Bound states of a network with eight attractive vertices and two leads

The wires are AB, AC, AJ, CD, CF, DE, FG, GH, GI, HJ, HK, IL of length 1. Half-infinite leads start at C and L. A continuous ψ has the energy ∫ψ′² + Σαψ(vertex)², with α = −2 at B, D, E, F, H, I, J and L; α = 0 at A, C, G and K. Count the levels λ = −κ² below the continuum, and bound them.

Bounds on λ and κ are rounded outwards (lower ones down, upper ones up), and for the supersolution κ coth κℓ is rounded down and κ/sinh κℓ up. Percentages and factors come from the printed bounds, and are rounded up.

For given vertex values, named after the vertices, the least energy is approached with ψ linear on the wires and nearly constant on the leads:

3A² − B² + 3C² − E² + 3G² + H² + K² − L² − 2AB − 2AC − 2AJ − 2CD − 2CF − 2DE − 2FG − 2GH − 2GI − 2HJ − 2HK − 2IL
= −(B + A)² − (E + D)² + (D − C)² + (K − H)² − (L + I)² + (I − G)² + 4(A − C/4 − J/4)² + (7/4)(C − 4F/7 − J/7)² − (4/7)(F + 7G/4 + J/4)² + (15/4)(G − 4H/15 + J/15)² − (4/15)(H + 7J/2)² + 3J².

With five negative squares, there are exactly five negative levels.

Cutting every wire at its midpoint lowers all levels, and forcing ψ = 0 at a vertex's neighbours raises the lowest. Either way, each attractive vertex is left at the centre of a star, whose κ solves one equation.

vertex | cut star | pinned star
B, E | κ[tanh(κ/2)] = 2, κ ≤ 2.4 | κ[coth(κ)] = 2, κ ≥ 1.91
D, F, I, J | κ[2 tanh(κ/2)] = 2, κ ≤ 1.544 | unbound: Σ1/ℓ = 2 ≥ 2
H | κ[3 tanh(κ/2)] = 2, κ ≤ 1.223 | unbound: Σ1/ℓ = 3 ≥ 2
L | κ[1 + tanh(κ/2)] = 2, κ ≤ 1.279 | κ[1 + coth(κ)] = 2, κ ≥ 0.796

So −5.76 ≤ λ₁ ≤ −3.64.

For given vertex values, the least energy plus κ²∫ψ² is a quadratic form. Its matrix Q has the diagonal α + κ×(leads) + Σκ coth κℓ and the off-diagonals −κ/sinh κℓ. At κ = 2.07, (κ coth κℓ, κ/sinh κℓ) is (2.136, 0.531) for ℓ = 1. Rounded down and applied to (1, 4, 1, 5, 20, 1, 1, 1, 1, 1, 1, 1), Q gives

A: 6.408×1 − 0.531×(4 + 1 + 1) = 3.222
B: 0.136×4 − 0.531×1 = 0.013
C: 8.478×1 − 0.531×(1 + 5 + 1) = 4.761
D: 2.272×5 − 0.531×(1 + 20) = 0.209
E: 0.136×20 − 0.531×5 = 0.065
F: 2.272×1 − 0.531×(1 + 1) = 1.21
G: 6.408×1 − 0.531×(1 + 1 + 1) = 4.815
H: 4.408×1 − 0.531×(1 + 1 + 1) = 2.815
I: 2.272×1 − 0.531×(1 + 1) = 1.21
J: 2.272×1 − 0.531×(1 + 1) = 1.21
K: 2.136×1 − 0.531×1 = 1.605
L: 2.206×1 − 0.531×1 = 1.675

Such a positive vector with no negative row (a supersolution) makes Q positive semidefinite, so λ₁ ≥ −4.2849. In general Q has one negative pivot for each level below −κ². Take the pivots from A to L.

At κ = 2.061 they are 6.39, 0.084, 8.38, 2.22, 0.00095, 2.15, 6.25, 4.34, 2.21, 2.12, 2.06, 2.06, and at 2.06 the negative one is E's −0.00019, so −4.2478 ≤ λ₁ ≤ −4.2436.
At κ = 1.975 they are 6.16, 0.0018, 6.67, 2.06, −0.099, 2.06, 6.01, 4.11, 2.05, 0.246, 1.95, 1.88, and at 1.974 the negative ones are E's −0.10 and J's −2.8, so −3.9007 ≤ λ₂ ≤ −3.8966.
At κ = 1.27 they are 4.46, −0.647, 5.63, 0.868, −1.20, 0.863, 3.77, 2.30, 0.805, 0.600, 1.11, 0.0022, and at 1.269 the negative ones are B's −0.65, E's −1.2 and L's −0.0018, so −1.6129 ≤ λ₃ ≤ −1.6103.
At κ = 1.054 they are 4.04, −0.828, 4.95, 0.550, −1.93, 0.537, 2.74, 1.78, 0.399, 0.099, −1.03, 0.028, and at 1.053 the negative ones are B's −0.83, E's −1.9, K's −1.1 and L's −0.013, so −1.1110 ≤ λ₄ ≤ −1.1088.
At κ = 0.794 they are 3.61, −1.02, 4.22, 0.211, −4.66, 0.181, −0.898, 2.51, 0.983, −0.145, 1.87, 0.012, and at 0.793 the negative ones are B's −1.0, E's −4.7, G's −0.93, J's −0.15 and L's −0.023, so −0.6305 ≤ λ₅ ≤ −0.6288.

Against those upper bounds, κ² of the deepest cut stars overstates the binding energies by at most 36%, 48%, 49%, a factor of 2.2 and a factor of 3.8, and the supersolution, with κ set just above the numerical ground state's, overstates the first by at most 0.98%.

With R the inverse of the zero-energy form's matrix, changing one α by −1/Rᵥᵥ makes that form singular, and a level passes through zero.

vertex | α | Rᵥᵥ | the count becomes
A | 0 | 1/3 | 6 for α < −3
B | −2 | −2/3 | 4 for α ≥ −1/2
C | 0 | 1/3 | 6 for α < −3
D | −2 | 4/3 | 6 for α < −11/4
E | −2 | 1/3 | 6 for α < −5
F | −2 | −1 | 4 for α ≥ −1
G | 0 | 1/3 | 6 for α < −3
H | −2 | 1/3 | 6 for α < −5
I | −2 | 4/3 | 6 for α < −11/4
J | −2 | 1/3 | 6 for α < −5
K | 0 | 4/3 | 6 for α < −3/4
L | −2 | 1/3 | 6 for α < −5